# Finding the square that refutes an approximate density matrix: 10 electrons in 6 orbitals of sulfur dioxide with its O1–S–O3 angle at 105°

Sulfur dioxide (O₂S, SMILES O=S=O, with its heavy atoms numbered from the left), with its O1–S–O3 angle set to 105°. It lies in the yz plane. Bond lengths in Å: O1–S, S–O3 1.43. We keep 10 electrons in 6 localized RHF/cc-pVDZ orbitals, and freeze the other 22. Filled in the mean field: 1 = sp(O1), 2 = sp(S), 3 = p(O1), 4 = πx(O1–S), 5 = πx(S–O3). Empty: 6 = πx*(O1–S–O3). Only the repulsion integrals that round to at least 20 millihartree in size are kept, and the mean field of the others is included in h.

H = Σ h_pq E_pq + ½ Σ (pq|rs) (E_pq E_rs − δ_qr E_ps), where E_pq = a†_p↑ a_q↑ + a†_p↓ a_q↓. It is defined by these rounded integrals, in units of 10 millihartree, with h_pq = h_qp and (pq|rs) = (qp|rs) = (rs|pq). Any others are zero.
h11 = −519, h22 = −375, h33 = −484, h44 = −465, h55 = −335, h66 = −365, h12 = 2, h23 = 4, h45 = −3, h46 = −56, h56 = 28
(11|11) = 88, (11|22) = 25, (11|33) = 70, (11|44) = 61, (11|55) = 23, (11|66) = 38, (22|22) = 62, (22|33) = 29, (22|44) = 33, (22|55) = 33, (22|66) = 40, (33|33) = 72, (33|44) = 59, (33|55) = 26, (33|66) = 39, (44|44) = 59, (44|55) = 28, (44|66) = 41, (55|55) = 59, (55|66) = 41, (66|66) = 43
(13|13) = 10, (14|14) = 8, (16|16) = 4, (24|24) = 2, (25|25) = 2, (26|26) = 6, (34|34) = 3, (46|46) = 11, (56|56) = 11
(11|45) = −4, (11|46) = 19, (11|56) = −5, (22|45) = 3, (22|46) = −7, (22|56) = −7, (33|45) = −2, (33|46) = 15, (33|56) = −5, (44|46) = 12, (44|56) = −6, (55|46) = −6, (55|56) = 12
(14|16) = 5, (24|26) = −3, (25|26) = −3, (45|46) = −3, (45|56) = −3

Proved bounds are rounded outwards. Means, estimates and other approximate numbers below are rounded one at a time, so a list of them can miss its exact total in the last digit, and one that shows as zero may just be small.

Several common approximations to the lowest energy E of 10 electrons aren't the energy of any state, so they can fall below E. When one does, its one- and two-electron density matrices must give a negative mean to some operator that is really nonnegative. The aim is to find a simple one, a square |A|² = A†A, since the same squares are what a rigorous lower bound would need.

## A trial state

H is small enough to diagonalize numerically, so we use the ground state and its energy to choose a short trial state, allowing up to six configurations and 20 determinants in all. For an upper bound, mix these configurations, where |222↑↓2⟩ means a†_1↑ a†_1↓ a†_2↑ a†_2↓ a†_3↑ a†_3↓ a†_4↑ a†_5↓ a†_6↑ a†_6↓ acting on the vacuum, and so on:
φ1 = |222220⟩
φ2 = |222022⟩
φ3 = |222202⟩
φ4 = |222↑↓2⟩ − |222↓↑2⟩
φ5 = |202222⟩
φ6 = |2222↑↓⟩ − |2222↓↑⟩
The determinant |222220⟩ has the energy −2·519 − 2·375 − 2·484 − 2·465 − 2·335 + 88 + 62 + 72 + 59 + 59 + 4·25 + 4·70 + 4·61 + 4·23 + 4·29 + 4·33 + 4·33 + 4·59 + 4·26 + 4·28 − 2·10 − 2·8 − 2·2 − 2·2 − 2·3 = −2518. By the Slater–Condon rules, the lower triangle of ⟨φi|H + 2518|φj⟩ is
φ1: 0
φ2: 11, 76
φ3: 11, 0, 78
φ4: 0, −18, −18, 92
φ5: 6, 2, 2, 0, 113
φ6: 0, 6, −24, −16, 6, 80
Take ψ = 50 φ1 − 7 φ2 − 8 φ3 − 3 φ4 − 2 φ5 − 2 φ6. Then ⟨ψ|H + 2518|ψ⟩ = −9628 and ⟨ψ|ψ⟩ = 2643, so E ≤ −2518 − 9628/2643 ≤ −2521.64.

## Three approximations

For each excited configuration φk, let v be its matrix element with φ1, d its diagonal element in the matrix above, and s = ⟨φk|φk⟩. Second-order (Epstein–Nesbet) perturbation theory gives it the amplitude −v/d and lowers the energy by v²/d. Treating the excitations as independent solves each 2 × 2 problem with φ1 exactly, which lowers the energy by √((d/2s)² + v²/s) − d/2s. The coupled electron pair approximation CEPA(0) keeps the couplings between the excitations, and solves Σ_l K_kl t_l = −v_k, with K the excited configurations' block of the matrix above. Each excitation then lowers the energy by −v t. We confine all three methods to these configurations, which we picked from the single and double excitations of φ1 in the ground state.

| configuration | v | d | s | second order | independent | CEPA(0) t | −v t |
| --- | --- | --- | --- | --- | --- | --- | --- |
| φ2 | 11 | 76 | 1 | 1.592 | 1.560 | −0.1569 | 1.726 |
| φ3 | 11 | 78 | 1 | 1.551 | 1.522 | −0.1726 | 1.899 |
| φ4 | 0 | 92 | 2 | 0.000 | 0.000 | −0.073 | 0.000 |
| φ5 | 6 | 113 | 1 | 0.319 | 0.318 | −0.0445 | 0.267 |
| φ6 | 0 | 80 | 2 | 0.000 | 0.000 | −0.051 | 0.000 |

The energies are about −2521.46 from second-order perturbation theory, −2521.40 from independent excitations and −2521.89 from CEPA(0). Diagonalizing gives E ≈ −2521.72 (computed, not proved), so one of them is too low. Consider CEPA(0).

## Its density matrices

The linear equations make ⟨u|H − E₁|u⟩ stationary, for u = φ1 + Σ t φ and E₁ the energy of φ1, and its value is then Σ v t. So the method's energy is Σ w ⟨u|H|u⟩ for these unnormalized vectors u and weights w, with the amplitudes rounded:
u1 = φ1 − 0.157 φ2 − 0.173 φ3 − 0.073 φ4 − 0.045 φ5 − 0.051 φ6, with w = 1
u2 = φ1, with w = −0.072463
The last weight makes Σ w ⟨u|u⟩ = 1. With these rounded amplitudes, taking the means of all one- and two-electron operators by the same rule gives the energy −2521.89 and the occupations (2.000, 1.996, 2.000, 1.940, 1.924, 0.140), after rounding. Only φ1 has a negative weight. So a square can be negative only if it is smaller on u1 than on φ1, for their lengths.

## The search

Let P_pp = a_p↓ a_p↑ and P_pq = a_q↓ a_p↑ + a_p↓ a_q↑ remove singlet pairs, let R_pq = (√2 a_q↑ a_p↑, a_q↓ a_p↑ + a_q↑ a_p↓, √2 a_q↓ a_p↓) remove a triplet pair, and let S_pq = ½ a_p† σ a_q, with σ the Pauli matrices. Write P12 for P_pq with p = 1 and q = 2, and so on, and sum a vector's square over its components. Squares of the P and R make up the D condition, those of their adjoints the Q condition, and those of the E and S the G condition. In each of the six types P, R, P†, R†, E and S, start from an operator A that annihilates φ1, and an operator B that takes φ1, or another configuration, to the same place as A takes an excited configuration. The mean of |A + cB|² is least at c = −⟨A†B⟩/⟨B†B⟩, where it is ⟨A†A⟩ − ⟨A†B⟩²/⟨B†B⟩. To find such pairs, compute these means for every A that annihilates φ1 and every B of its type that doesn't, apart from the E_pp and S_pp.

Of the 40 pairs with |⟨A†B⟩| > 0.02 and ⟨B†B⟩ > 0.1, the table has the eight with the largest ⟨A†B⟩²/⟨B†B⟩, taking at most two of each type.

| A | B | ⟨A†A⟩ | ⟨A†B⟩ | ⟨B†B⟩ | least mean |
| --- | --- | --- | --- | --- | --- |
| P66 | P44 | 0.0673 | −0.1570 | 0.9647 | 0.0417 |
| P66 | P55 | 0.0673 | −0.1730 | 0.9542 | 0.0359 |
| P44† | P66† | 0.02465 | −0.15700 | 0.92754 | −0.0019 |
| P55† | P66† | 0.02993 | −0.17300 | 0.92754 | −0.0023 |
| E46 | E64 | 0.0600 | −0.3140 | 1.8603 | 0.0070 |
| E56 | E65 | 0.0809 | −0.3460 | 1.8655 | 0.0167 |
| S46 | S64 | 0.0450 | 0.2355 | 1.3952 | 0.0052 |
| S56 | S65 | 0.0529 | 0.2595 | 1.3913 | 0.0045 |

An operator can take part in several excitations, and then it needs a partner for each. So in each type, take up to ten operators from the leading pairs, and try every set of two to four of them that has an A and a B and is connected by means above 0.02 in size. The best set is the one whose matrix of means ⟨X†Y⟩ has the lowest eigenvalue, after a penalty for each extra operator. Of the 89 sets tried, here is the best in each type, unless it has only two operators, with the lower triangle of its matrix of means.

For removing a singlet pair:
P66: 0.0673
P44: −0.1570, 0.9647
P55: −0.1730, 0.0272, 0.9542
P45: 0.1460, 0.0253, 0.0229, 1.8856
Before rounding, its lowest eigenvalue is about −0.0006.

For removing a triplet pair:
R46: 0.2393
R56: 0.1445, 0.1920
R45: −0.2531, 0.0223, 5.5930
Before rounding, its lowest eigenvalue is about 0.0632.

For adding a singlet pair:
P44†: 0.0246
P55†: 0.0272, 0.0299
P45†: −0.0229, −0.0253, 0.0213
P66†: −0.1570, −0.1730, 0.1460, 0.9275
Before rounding, its lowest eigenvalue is about −0.0055.

For moving an electron:
E46: 0.0600
E56: −0.0482, 0.0809
E64: −0.3140, 0.1460, 1.8603
E65: 0.1460, −0.3460, 0.0000, 1.8655
Before rounding, its lowest eigenvalue is about −0.0053.

For moving an electron with a spin matrix:
S46: 0.0450
S56: −0.0361, 0.0529
S64: 0.2355, −0.1095, 1.3952
S65: −0.1095, 0.2595, 0.0000, 1.3913
Before rounding, its lowest eigenvalue is about −0.0061.

## A negative square

Among the best sets of each type, the most negative eigenvalue is about −0.0061, and comes from moving an electron with a spin matrix. Rounding its eigenvector gives the square
|−0.88 S46 + S56 + 0.23 S64 − 0.25 S65|²
Its matrix elements ⟨u|·|u⟩ in u1 and u2 are about 0.00098 and 0.17310. With their weights these add up to about −0.01156, and exact arithmetic confirms that the sum is negative. In ψ, which is a real state, the same square has the mean 0.00519.

## Result

So it is proved that no state, pure or mixed, has these density matrices: they break the G condition. The lowest eigenvalues of the whole D, Q and G matrices, in these operators, are about −0.0025, −0.0063 and −0.0089. Imposing all three conditions and minimizing gives a lower bound of about −2521.72 (computed, not proved), which rules out the approximate energy too, by 0.17.

# The same method for 10 electrons in 6 orbitals of sulfur dioxide with its O1–S–O3 angle at 145°

Sulfur dioxide (O₂S, SMILES O=S=O, with its heavy atoms numbered from the left), with its O1–S–O3 angle set to 145°. It lies in the yz plane. Bond lengths in Å: O1–S, S–O3 1.43. We keep 10 electrons in 6 localized RHF/cc-pVDZ orbitals, and freeze the other 22. Filled in the mean field: 1 = sp(O1), 2 = sp(S), 3 = p(O1), 4 = πx(O1–S), 5 = πx(S–O3). Empty: 6 = πx*(O1–S–O3). Only the repulsion integrals that round to at least 20 millihartree in size are kept, and the mean field of the others is included in h.

H = Σ h_pq E_pq + ½ Σ (pq|rs) (E_pq E_rs − δ_qr E_ps), where E_pq = a†_p↑ a_q↑ + a†_p↓ a_q↓. It is defined by these rounded integrals, in units of 10 millihartree, with h_pq = h_qp and (pq|rs) = (qp|rs) = (rs|pq). Any others are zero.
h11 = −523, h22 = −386, h33 = −488, h44 = −466, h55 = −322, h66 = −363, h12 = −4, h13 = 5, h23 = 11, h45 = −1, h46 = −54, h56 = 31
(11|11) = 86, (11|22) = 27, (11|33) = 70, (11|44) = 61, (11|55) = 20, (11|66) = 38, (22|22) = 61, (22|33) = 32, (22|44) = 34, (22|55) = 34, (22|66) = 41, (33|33) = 73, (33|44) = 60, (33|55) = 23, (33|66) = 39, (44|44) = 60, (44|55) = 25, (44|66) = 41, (55|55) = 60, (55|66) = 41, (66|66) = 43
(13|13) = 11, (14|14) = 8, (16|16) = 4, (24|24) = 2, (25|25) = 2, (26|26) = 6, (34|34) = 3, (46|46) = 11, (56|56) = 11
(11|45) = −3, (11|46) = 19, (11|56) = −6, (22|13) = −3, (22|45) = 3, (22|46) = −6, (22|56) = −6, (33|45) = −2, (33|46) = 15, (33|56) = −6, (44|46) = 12, (44|56) = −6, (55|46) = −6, (55|56) = 12
(14|16) = 5, (24|25) = 2, (24|26) = −3, (25|26) = −3, (45|46) = −2, (45|56) = −2

Several common approximations to the lowest energy E of 10 electrons aren't the energy of any state, so they can fall below E.

## A trial state

H is small enough to diagonalize numerically, so we use the ground state and its energy to choose a short trial state, allowing up to six configurations and 20 determinants in all. For an upper bound, mix these configurations, where |222↑2↓⟩ means a†_1↑ a†_1↓ a†_2↑ a†_2↓ a†_3↑ a†_3↓ a†_4↑ a†_5↑ a†_5↓ a†_6↓ acting on the vacuum, and so on:
φ1 = |222220⟩
φ2 = |222022⟩
φ3 = |222202⟩
φ4 = |222↑2↓⟩ − |222↓2↑⟩
φ5 = |202222⟩
φ6 = |222↑↓2⟩ − |222↓↑2⟩
The determinant |222220⟩ has the energy −2·523 − 2·386 − 2·488 − 2·466 − 2·322 + 86 + 61 + 73 + 60 + 60 + 4·27 + 4·70 + 4·61 + 4·20 + 4·32 + 4·34 + 4·34 + 4·60 + 4·23 + 4·25 − 2·11 − 2·8 − 2·2 − 2·2 − 2·3 = −2538. By the Slater–Condon rules, the lower triangle of ⟨φi|H + 2538|φj⟩ is
φ1: 0
φ2: 11, 89
φ3: 11, 0, 91
φ4: 4, −20, 4, 90
φ5: 6, 2, 2, 6, 112
φ6: 0, −14, −14, −16, −4, 110
Take ψ = 50 φ1 − 7 φ2 − 6 φ3 − 3 φ4 − 2 φ5 − 2 φ6. Then ⟨ψ|H + 2538|ψ⟩ = −8837 and ⟨ψ|ψ⟩ = 2615, so E ≤ −2538 − 8837/2615 ≤ −2541.37.

## Three approximations

| configuration | v | d | s | second order | independent | CEPA(0) t | −v t |
| --- | --- | --- | --- | --- | --- | --- | --- |
| φ2 | 11 | 89 | 1 | 1.36 | 1.34 | −0.147 | 1.62 |
| φ3 | 11 | 91 | 1 | 1.33 | 1.31 | −0.124 | 1.36 |
| φ4 | 4 | 90 | 2 | 0.18 | 0.18 | −0.077 | 0.31 |
| φ5 | 6 | 112 | 1 | 0.32 | 0.32 | −0.046 | 0.28 |
| φ6 | 0 | 110 | 2 | 0.00 | 0.00 | −0.047 | 0.00 |

The energies are about −2541.19 from second-order perturbation theory, −2541.15 from independent excitations and −2541.57 from CEPA(0). Diagonalizing gives E ≈ −2541.50 (computed, not proved), so one of them is too low. Consider CEPA(0).

## Its density matrices

The linear equations make ⟨u|H − E₁|u⟩ stationary, for u = φ1 + Σ t φ and E₁ the energy of φ1, and its value is then Σ v t. So the method's energy is Σ w ⟨u|H|u⟩ for these unnormalized vectors u and weights w, with the amplitudes rounded:
u1 = φ1 − 0.147 φ2 − 0.124 φ3 − 0.077 φ4 − 0.046 φ5 − 0.047 φ6, with w = 1
u2 = φ1, with w = −0.055377
With these rounded amplitudes, taking the means of all one- and two-electron operators by the same rule gives the energy −2541.57 and the occupations (2.000, 1.996, 2.000, 1.941, 1.965, 0.099), after rounding. Only φ1 has a negative weight. So a square can be negative only if it is smaller on u1 than on φ1, for their lengths.

## The search

Of the 40 pairs with |⟨A†B⟩| > 0.02 and ⟨B†B⟩ > 0.1, the table has the eight with the largest ⟨A†B⟩²/⟨B†B⟩, taking at most two of each type.

| A | B | ⟨A†A⟩ | ⟨A†B⟩ | ⟨B†B⟩ | least mean |
| --- | --- | --- | --- | --- | --- |
| P46 | P44 | 0.06312 | −0.15400 | 0.96212 | 0.0385 |
| R26 | R24 | 0.2840 | −0.3941 | 5.8088 | 0.2573 |
| R56 | R45 | 0.1912 | 0.3941 | 5.7160 | 0.1640 |
| P46† | P66† | 0.0237 | 0.1540 | 0.9446 | −0.0014 |
| E46 | E64 | 0.0714 | −0.2940 | 1.9130 | 0.0262 |
| E56 | E65 | 0.0352 | −0.2480 | 1.9011 | 0.0028 |
| S46 | S64 | 0.0357 | 0.2205 | 1.4169 | 0.0014 |
| S56 | S65 | 0.0264 | 0.1860 | 1.4258 | 0.0021 |

Of the 83 sets tried, here is the best in each type, unless it has only two operators, with the lower triangle of its matrix of means.

For removing a singlet pair:
P66: 0.0435
P44: −0.1470, 0.9621
P55: −0.1240, 0.0182, 0.9802
P45: 0.0940, 0.0117, 0.0138, 1.9142
Before rounding, its lowest eigenvalue is about 0.0011.

For removing a triplet pair:
R46: 0.1182
R56: 0.0764, 0.1912
R45: −0.0217, 0.3941, 5.7160
Before rounding, its lowest eigenvalue is about 0.0597.

For adding a singlet pair:
P44†: 0.0216
P55†: 0.0182, 0.0154
P46†: −0.0226, −0.0191, 0.0237
P66†: −0.1470, −0.1240, 0.1540, 0.9446
Before rounding, its lowest eigenvalue is about −0.0033.

For moving an electron:
E56: 0.0352
E64: 0.0940, 1.9130
E65: −0.2480, 0.0000, 1.9011
Before rounding, its lowest eigenvalue is about −0.0018.

For moving an electron with a spin matrix:
S46: 0.0357
S56: −0.0191, 0.0264
S64: 0.2205, −0.0705, 1.4169
S65: −0.0705, 0.1860, 0.0000, 1.4258
Before rounding, its lowest eigenvalue is about −0.0027.

## A negative square

Among the best sets of each type, the most negative eigenvalue is about −0.0033, and comes from adding a singlet pair. Rounding its eigenvector gives the square
|−0.95 P44† − 0.81 P55† + P46† − 0.42 P66†|²
Its matrix elements ⟨u|·|u⟩ in u1 and u2 are about 0.00067 and 0.17640. With their weights these add up to about −0.00910, and exact arithmetic confirms that the sum is negative. In ψ, which is a real state, the same square has the mean 0.00466.

## Result

So it is proved that no state, pure or mixed, has these density matrices: they break the Q condition. The lowest eigenvalues of the whole D, Q and G matrices, in these operators, are about −0.0011, −0.0039 and −0.0049. Imposing all three conditions and minimizing gives a lower bound of about −2541.50 (computed, not proved), which rules out the approximate energy too, by 0.07.

# The same method for 10 electrons in 6 orbitals of sulfur dioxide with its O1–S–O3 angle at 165°

Sulfur dioxide (O₂S, SMILES O=S=O, with its heavy atoms numbered from the left), with its O1–S–O3 angle set to 165°. It lies in the yz plane. Bond lengths in Å: O1–S, S–O3 1.43. We keep 10 electrons in 6 localized RHF/cc-pVDZ orbitals, and freeze the other 22. Filled in the mean field: 1 = s(O1), 2 = s(S), 3 = p(O1), 4 = πx(O1–S), 5 = πx(S–O3). Empty: 6 = πx*(O1–S–O3). Only the repulsion integrals that round to at least 20 millihartree in size are kept, and the mean field of the others is included in h.

H = Σ h_pq E_pq + ½ Σ (pq|rs) (E_pq E_rs − δ_qr E_ps), where E_pq = a†_p↑ a_q↑ + a†_p↓ a_q↓. It is defined by these rounded integrals, in units of 10 millihartree, with h_pq = h_qp and (pq|rs) = (qp|rs) = (rs|pq). Any others are zero.
h11 = −533, h22 = −398, h33 = −496, h44 = −469, h55 = −322, h66 = −366, h12 = −14, h13 = −10, h23 = −17, h46 = −54, h56 = 31
(11|11) = 84, (11|22) = 30, (11|33) = 70, (11|44) = 62, (11|55) = 20, (11|66) = 39, (22|22) = 58, (22|33) = 34, (22|44) = 36, (22|55) = 36, (22|66) = 42, (33|33) = 74, (33|44) = 60, (33|55) = 22, (33|66) = 39, (44|44) = 60, (44|55) = 24, (44|66) = 41, (55|55) = 60, (55|66) = 41, (66|66) = 43
(13|13) = 12, (14|14) = 9, (16|16) = 4, (24|24) = 3, (25|25) = 3, (26|26) = 7, (34|34) = 3, (46|46) = 11, (56|56) = 11
(11|12) = 2, (11|45) = −3, (11|46) = 18, (11|56) = −6, (22|13) = 4, (22|23) = 2, (22|45) = 3, (22|46) = −6, (22|56) = −6, (33|12) = 2, (33|13) = −2, (33|45) = −2, (33|46) = 15, (33|56) = −6, (44|46) = 12, (44|56) = −7, (55|13) = 2, (55|46) = −7, (55|56) = 12
(13|23) = 2, (13|46) = −2, (14|16) = 5, (24|25) = 2, (24|26) = −4, (25|26) = −4, (45|46) = −2, (45|56) = −2

Several common approximations to the lowest energy E of 10 electrons aren't the energy of any state, so they can fall below E.

## A trial state

H is small enough to diagonalize numerically, so we use the ground state and its energy to choose a short trial state, allowing up to six configurations and 20 determinants in all. For an upper bound, mix these configurations, where |222↑↓2⟩ means a†_1↑ a†_1↓ a†_2↑ a†_2↓ a†_3↑ a†_3↓ a†_4↑ a†_5↓ a†_6↑ a†_6↓ acting on the vacuum, and so on:
φ1 = |222220⟩
φ2 = |222022⟩
φ3 = |222202⟩
φ4 = |202222⟩
φ5 = |222↑↓2⟩ − |222↓↑2⟩
φ6 = |022222⟩
The determinant |222220⟩ has the energy −2·533 − 2·398 − 2·496 − 2·469 − 2·322 + 84 + 58 + 74 + 60 + 60 + 4·30 + 4·70 + 4·62 + 4·20 + 4·34 + 4·36 + 4·36 + 4·60 + 4·22 + 4·24 − 2·12 − 2·9 − 2·3 − 2·3 − 2·3 = −2584. By the Slater–Condon rules, the lower triangle of ⟨φi|H + 2584|φj⟩ is
φ1: 0
φ2: 11, 91
φ3: 11, 0, 93
φ4: 7, 3, 3, 105
φ5: 0, −12, −12, −4, 112
φ6: 4, 9, 0, 0, 0, 201
Take ψ = 100 φ1 − 12 φ2 − 12 φ3 − 6 φ4 − 3 φ5 − φ6. Then ⟨ψ|H + 2584|ψ⟩ = −31307 and ⟨ψ|ψ⟩ = 10343, so E ≤ −2584 − 31307/10343 ≤ −2587.02.

## Three approximations

| configuration | v | d | s | second order | independent | CEPA(0) t | −v t |
| --- | --- | --- | --- | --- | --- | --- | --- |
| φ2 | 11 | 91 | 1 | 1.330 | 1.311 | −0.1211 | 1.332 |
| φ3 | 11 | 93 | 1 | 1.301 | 1.283 | −0.1199 | 1.319 |
| φ4 | 7 | 105 | 1 | 0.467 | 0.465 | −0.0608 | 0.426 |
| φ5 | 0 | 112 | 2 | 0.000 | 0.000 | −0.028 | 0.000 |
| φ6 | 4 | 201 | 1 | 0.080 | 0.080 | −0.0145 | 0.058 |

The energies are about −2587.18 from second-order perturbation theory, −2587.14 from independent excitations and −2587.14 from CEPA(0). Diagonalizing gives E ≈ −2587.08 (computed, not proved), so all three are too low. Consider CEPA(0).

## Its density matrices

The linear equations make ⟨u|H − E₁|u⟩ stationary, for u = φ1 + Σ t φ and E₁ the energy of φ1, and its value is then Σ v t. So the method's energy is Σ w ⟨u|H|u⟩ for these unnormalized vectors u and weights w, with the amplitudes rounded:
u1 = φ1 − 0.121 φ2 − 0.12 φ3 − 0.061 φ4 − 0.028 φ5 − 0.014 φ6, with w = 1
u2 = φ1, with w = −0.034526
With these rounded amplitudes, taking the means of all one- and two-electron operators by the same rule gives the energy −2587.14 and the occupations (2.000, 1.993, 2.000, 1.969, 1.970, 0.069), after rounding. Only φ1 has a negative weight. So a square can be negative only if it is smaller on u1 than on φ1, for their lengths.

## The search

Of the 20 pairs with |⟨A†B⟩| > 0.02 and ⟨B†B⟩ > 0.1, the table has the eight with the largest ⟨A†B⟩²/⟨B†B⟩, taking at most two of each type.

| A | B | ⟨A†A⟩ | ⟨A†B⟩ | ⟨B†B⟩ | least mean |
| --- | --- | --- | --- | --- | --- |
| P66 | P44 | 0.0345 | −0.1210 | 0.9838 | 0.0196 |
| P66 | P55 | 0.0345 | −0.1200 | 0.9840 | 0.0199 |
| P44† | P66† | 0.01464 | −0.12100 | 0.96547 | −0.0005 |
| P55† | P66† | 0.0144 | −0.1200 | 0.9655 | −0.0005 |
| E46 | E64 | 0.0308 | −0.2420 | 1.9309 | 0.0005 |
| E56 | E65 | 0.03037 | −0.24000 | 1.93095 | 0.0005 |
| S46 | S64 | 0.0231 | 0.1815 | 1.4482 | 0.0004 |
| S56 | S65 | 0.0228 | 0.1800 | 1.4482 | 0.0004 |

Of the 50 sets tried, here is the best in each type, unless it has only two operators, with the lower triangle of its matrix of means.

For removing a singlet pair:
P66: 0.0345
P22: −0.0610, 0.9963
P44: −0.1210, 0.0074, 0.9838
P55: −0.1200, 0.0073, 0.0145, 0.9840
Before rounding, its lowest eigenvalue is about 0.0019.

For adding a singlet pair:
P44†: 0.0146
P55†: 0.0145, 0.0144
P66†: −0.1210, −0.1200, 0.9655
Before rounding, its lowest eigenvalue is about −0.0010.

For moving an electron:
E46: 0.0308
E56: −0.0135, 0.0304
E64: −0.2420, 0.0560, 1.9309
E65: 0.0560, −0.2400, 0.0000, 1.9309
Before rounding, its lowest eigenvalue is about −0.0015.

For moving an electron with a spin matrix:
S46: 0.0231
S56: −0.0101, 0.0228
S64: 0.1815, −0.0420, 1.4482
S65: −0.0420, 0.1800, 0.0000, 1.4482
Before rounding, its lowest eigenvalue is about −0.0012.

## A negative square

Among the best sets of each type, the most negative eigenvalue is about −0.0015, and comes from moving an electron. Rounding its eigenvector gives the square
|E46 − 0.98 E56 + 0.15 E64 − 0.15 E65|²
Its matrix elements ⟨u|·|u⟩ in u1 and u2 are about 0.000044 and 0.090000. With their weights these add up to about −0.00306, and exact arithmetic confirms that the sum is negative. In ψ, which is a real state, the same square has the mean 0.00001.

## Result

So it is proved that no state, pure or mixed, has these density matrices: they break the G condition. The lowest eigenvalues of the whole D, Q and G matrices, in these operators, are about 0.0000, −0.0012 and −0.0015. Imposing all three conditions and minimizing gives a lower bound of about −2587.08 (computed, not proved), which rules out the approximate energy too, by 0.06.